The order of the levels of a power-law potential

In the continuum in three dimensions, H = −∇² + V(r) (ħ = 1, mass ½), with V(r) = r^(3/4). A level's label starts with its number of radial nodes plus one. In what order do the lowest levels come, and how short a proof does each step have?

Bounds are rounded outwards (lower ones down, upper ones up), and each staircase's heights away from the curve that it bounds, sometimes with an extra margin. Gaps between levels come from the printed numbers.

At a fixed energy ε, the reduced radial function obeys w″ = Qw, with Q = ℓ(ℓ + 1)/r² + (V − ε). By Sturm's theorem its zeros count the sector's levels below ε, and raising Q can only remove zeros. So a staircase above Q can prove that one level is below ε, and a staircase below Q that the next is above. The table lists consecutive levels from a validated integration, with the running number of states, not counting spin. It then gives the uncertified kinetic energy, the gap to the next level, between the middles of their intervals and relative to the lower one's kinetic energy, a separating ε, and the fewest steps found for the two staircases, with at most 60 each and round radii.

level | E between | states | ⟨T⟩ | gap | ε | steps
1s | 2.1081 and 2.1082 | 1 | 0.575 | 130% | 2.5 | 5 + 2
1p | 2.8538 and 2.8539 | 4 | 0.778 | 60% | 3.1 | 9 + 9
2s | 3.3201 and 3.3202 | 5 | 0.905 | 16% | 3.39 | 28 + 14
1d | 3.4650 and 3.4651 | 10 | 0.945 | 41% | 3.7 | 8 + 12
2p | 3.853 and 3.854 | 13 | 1.05 | 14% | 3.95 | 27 + 20
1f | 3.997 and 3.998 | 20 | 1.09 | 23% | 4.12 | 12 + 17
3s | 4.2427 and 4.2428 | 21 | 1.16 | 8.3% | 4.29 | 55 + 43
2d | 4.3393 and 4.3394 | 26 | 1.18 | 12% | 4.41 | 35 + 12
1g | 4.476 and 4.477 | 35 | 1.22 | – | – | –

Two of these pairs of staircases are written out below. On a step of height ±k², let a be k times its length. Then y = w′/w becomes k(y + k tanh a)/(k + y tanh a) for +k², and k(y − k tan a)/(k + y tan a) for −k². w starts at zero, and the last step adds a zero if it's entered with y < −k. A wall is an infinitely high step, which starts w at zero or ends the count. Each row gives the radius where a step ends, its height (proved in interval arithmetic), a, the new y and the zeros so far. The proof itself uses unrounded a and y.

For 1d < 3.7, Q = 6/r² − 3.7 + r^(3/4), and a staircase above Q must give at least one zero:
r | height | a | y | zeros
1 | wall | – | ∞ | 0
1.6 | 3.301 | 1.090 | 2.280 | 0
2.15 | 0.067 | 0.1424 | 1.032 | 0
3.6 | −0.623 | 1.144 | −0.1822 | 0
4.4 | −0.352 | 0.4746 | −0.5782 | 0
5.4 | 0.049 | 0.2214 | −1.230 | 0
8.1 | 1.193 | 2.949 | 1.199 | 1
∞ | wall | – | – | 1

For 2p > 3.7, Q = 2/r² − 3.7 + r^(3/4), and a staircase below Q must give at most one zero:
r | height | a | y | zeros
0.53 | 4.04 | 1.065 | 2.552 | 0
0.83 | 0.07 | 0.07937 | 1.459 | 0
1.15 | −1.08 | 0.3326 | 0.7406 | 0
3.3 | −1.53 | 2.659 | 2.022 | 1
3.8 | −1.07 | 0.5172 | 0.6786 | 1
4.2 | −0.85 | 0.3688 | 0.2509 | 1
4.6 | −0.66 | 0.3250 | −0.02061 | 1
5 | −0.47 | 0.2742 | −0.2153 | 1
5.4 | −0.28 | 0.2117 | −0.3605 | 1
5.9 | −0.09 | 0.1500 | −0.4959 | 1
6.8 | 0.14 | 0.3367 | −0.6572 | 1
∞ | 0.55 | – | k ≈ 0.7416 | 1

For 1f < 4.12, Q = 12/r² − 4.12 + r^(3/4), and a staircase above Q must give at least one zero:
r | height | a | y | zeros
1.25 | wall | – | ∞ | 0
1.8 | 4.743 | 1.198 | 2.614 | 0
2.2 | 1.138 | 0.4267 | 1.532 | 0
2.6 | 0.166 | 0.1630 | 0.9941 | 0
3 | −0.297 | 0.2180 | 0.6220 | 0
4.2 | −0.505 | 0.8528 | −0.09561 | 0
4.7 | −0.384 | 0.3098 | −0.3093 | 0
5.2 | −0.232 | 0.2408 | −0.5076 | 0
5.8 | −0.025 | 0.09487 | −0.7526 | 0
6.7 | 0.312 | 0.5027 | −1.317 | 0
9.3 | 1.345 | 3.015 | 1.251 | 1
∞ | wall | – | – | 1

For 3s > 4.12, Q = r^(3/4) − 4.12, and a staircase below Q must give at most two zeros:
r | height | a | y | zeros
0.37 | −4.13 | 0.7519 | 2.173 | 0
0.67 | −3.65 | 0.5731 | 0.5420 | 0
0.98 | −3.38 | 0.5699 | −0.5351 | 0
2 | −3.14 | 1.807 | 3.025 | 1
2.45 | −2.44 | 0.7029 | 0.6443 | 1
2.9 | −2.17 | 0.6629 | −0.3771 | 1
4.1 | −1.9 | 1.654 | 3.773 | 2
4.6 | −1.24 | 0.5568 | 0.9905 | 2
5 | −0.98 | 0.3960 | 0.4066 | 2
5.3 | −0.78 | 0.2650 | 0.1484 | 2
5.6 | −0.63 | 0.2381 | −0.04231 | 2
5.9 | −0.48 | 0.2078 | −0.1909 | 2
6.2 | −0.34 | 0.1749 | −0.3120 | 2
6.5 | −0.2 | 0.1342 | −0.4111 | 2
7 | −0.05 | 0.1118 | −0.5496 | 2
7.7 | 0.18 | 0.2970 | −0.6821 | 2
∞ | 0.5 | – | k ≈ 0.7071 | 2